Bose–Hubbard model on the breathing pyrochlore lattice at fixed chemical potential: moment bootstrap

Each site of the infinite breathing pyrochlore lattice (up and down tetrahedra share corners) holds any number of bosons, n = b†b. A site has 3 up bonds and 3 down bonds.
H = −Σ_up (b_i†b_j + h.c.) − 2 Σ_down (b_i†b_j + h.c.) + 20 Σ n_i(n_i − 1) − 7 Σ n_i.
Bound e, the lowest energy per site over all particle numbers.

Bounds and proved ranges are rounded outwards (lower ends down, upper ends up). Gaps come from the rounded bounds.

For a first lower bound, dropping (b_i − b_j)†(b_i − b_j) ≥ 0 from every bond leaves 20n(n − 1) − 16n on each site. For n = 0, 1, 2, … this convex function starts 0, −16, 8, 72, so e ≥ −16.

Trial states give the upper bounds −7.96 from a mean-field product with ⟨n⟩ = 0.85 and |⟨b⟩| = 0.62; −8.24 from a product of clusters of 4 sites.

The bootstrap works with the moments of a large periodic lattice's ground state, which stays a ground state when averaged over the space group, complex conjugation and the global phase. Let 1 be a neighbour of site 0 across an up bond and 2 be a neighbour across a down bond, and average over the choices. Then
e = −7⟨n⟩ + 20⟨b†²b²⟩ − 3⟨b₀†b₁⟩ − 6⟨b₀†b₂⟩.
Minimizing this under constraints that the ground state obeys gives a lower bound. For any operators O, the matrix ⟨O†O′⟩ is positive (positivity), and ⟨[H, O]⟩ = 0 (stationarity). As no O can lower the energy, the matrix G(O, O′) = ½⟨O†[H, O′] + O′†[H, O]⟩ is positive too (stability). For example,
G(b, b) = 7⟨n⟩ − 40⟨b†²b²⟩ + 3⟨b₀†b₁⟩ + 6⟨b₀†b₂⟩
G(b†, b†) = −7 + 73⟨n⟩ + 40⟨b†²b²⟩ − 3⟨b₀†b₁⟩ − 6⟨b₀†b₂⟩
G(n, n) = 3⟨b₀†b₁⟩ + 6⟨b₀†b₂⟩
G(b², b²) = −26⟨b†²b²⟩ − 80⟨b†³b³⟩ + 6⟨b₀†²b₀b₁⟩ + 12⟨b₀†²b₀b₂⟩
G(b†b², b†b²) = −33⟨b†²b²⟩ − 113⟨b†³b³⟩ − 40⟨b†⁴b⁴⟩ + 6⟨b₀†²b₀b₁⟩ + 12⟨b₀†²b₀b₂⟩ + 3⟨b₀†³b₀²b₁⟩ + 6⟨b₀†³b₀²b₂⟩
G(b†², b†²) = 52 + 584⟨n⟩ + 506⟨b†²b²⟩ + 80⟨b†³b³⟩ − 12⟨b₀†b₁⟩ − 24⟨b₀†b₂⟩ − 6⟨b₀†²b₀b₁⟩ − 12⟨b₀†²b₀b₂⟩
G(b, b†b²) = −33⟨b†²b²⟩ − 40⟨b†³b³⟩ + 3⟨b₀†²b₀b₁⟩ + 6⟨b₀†²b₀b₂⟩

The first rung is positivity for the operators 1, b₀², b₀³, and b, b† and n on site 0 and its 6 neighbours. Later rungs add stationarity and stability, which grow with the moments in use, and these groups of operators with their adjoints (not counting any that the first rung has):
hops (12 operators): b_i†b_j, n_j on bonds at site 0
far (36 operators): b within two steps
cubics (62 operators): b_i, n_i b_i, n_i b_j, b_i†b_j² on the hops' bonds
pairs (25 operators): b_i², b_i b_j there
quartics (37 operators): b_i†²b_i², b_i†²b_i b_j, n_i n_j there
integers: ⟨O†(n₀ − m)(n₀ − m − 1)O′⟩ is positive, for m = 0…3 and O of degree 2 or less
Each dual certificate is checked in interval arithmetic. Its residual is controlled by a priori bounds ⟨b†ᵏbᵏ⟩ ≤ 1.4, 0.57, 0.24, 0.13, … for k = 1, 2, …, which follow from G(bᵏ, bᵏ) ≥ 0.

Each row keeps the earlier constraints. Where there was a choice, the first column shows the gap that each candidate would leave, and the best was taken. Gaps to −8.24 are relative to the size of the best trial state's hopping energy, which is 3.64.
gap if added | added | moments | largest matrix | e ≥ | gap | seconds (other candidates excluded)
– | first rung | 11 | 8 | −16.01 | 213% | 0.02
– | stationarity and stability | 24 | 8 | −16.01 | 213% | 0.02
hops 55%, far 213%, cubics 24%, pairs 212%, quartics 204%, integers 213%* | cubics | 110 | 38 | −9.10 | 24% | 0.1
hops 22%, far 20%, pairs 21%, quartics 23%, integers 18% | integers | 202 | 38 | −8.90 | 18% | 0.2
hops 18%, far 15%, pairs 18%, quartics 17% | far | 361 | 56 | −8.77 | 15% | 0.6
hops 14%, pairs 14%, quartics 14% | quartics | 423 | 56 | −8.74 | 14% | 0.8
hops 12%, pairs 13% | hops | 1350 | 57 | −8.67 | 12% | 7
– | pairs | 1350 | 57 | −8.67 | 12% | 7
The last rung has 148 stationarity equations. Its gap is 34% without stability, 16% without cubics, 15% without far, 14%* without quartics, 13% without hops, 13% without integers and still 12% without stationarity or without pairs. An asterisk means that the solver stalled short of the optimum, and the entry is the best that was certified with those constraints or some of them.

Some optimal moments of the first and last rungs follow. They are uncertified, and quantities at an optimum use their unrounded values. Extremizing a moment on the last rung, with the energy held below the best trial state's, proves a range for it. A dash marks a first-rung moment that isn't in e, or a range that wasn't calculated.
moment | first rung | last rung | proved range
⟨n⟩ | 1.00 | 0.89 | 0.78 to 1.00
⟨b†²b²⟩ | 0.000 | 0.077 | 0.044 to 0.102
⟨b₀†b₁⟩ | 1.00 | 0.41 | 0.17 to 0.49
⟨b₀†b₂⟩ | 1.000 | 0.459 | –
⟨n₀n₁⟩ | – | 0.771 | –
⟨b†³b³⟩ | – | 0.003 | –
At the last optimum, G(b, b†b²)² ≤ G(b, b) G(b†b², b†b²) reads 1.02² ≤ 7.11 × 0.522. The bounds leave open whether the density is exactly 1. Maximizing e under the same constraints, with no trial state, gives e ≤ −7.09. In all, −8.67 ≤ e ≤ −8.24. Fitted to the last rung's moments, the operator A ≈ b₀ + 4.57n₀b₀ − 0.2 Σ_up b_j − 0.43 Σ_down b_j + 0.0095n₀ Σ_up b_j − 0.012n₀ Σ_down b_j + 0.27 Σ_up n_j b_j − 0.92 Σ_down n_j b_j has ⟨A†A⟩ = 0.00069 before rounding, against 0.89 for its first term alone, so its square is a nearly tight constraint.

With stationarity, stability, cubics, integers and far added, at other chemical potentials:
coefficient of Σ n | e ≥ | trial state's e | ⟨n⟩
3 | −1.70 | −1.44 | 0.34 to 0.58
−17 | −18.61 | −17.86 | 0.94 to 1.11
−27 | −30.18 | −28.78 | 1.05 to 1.42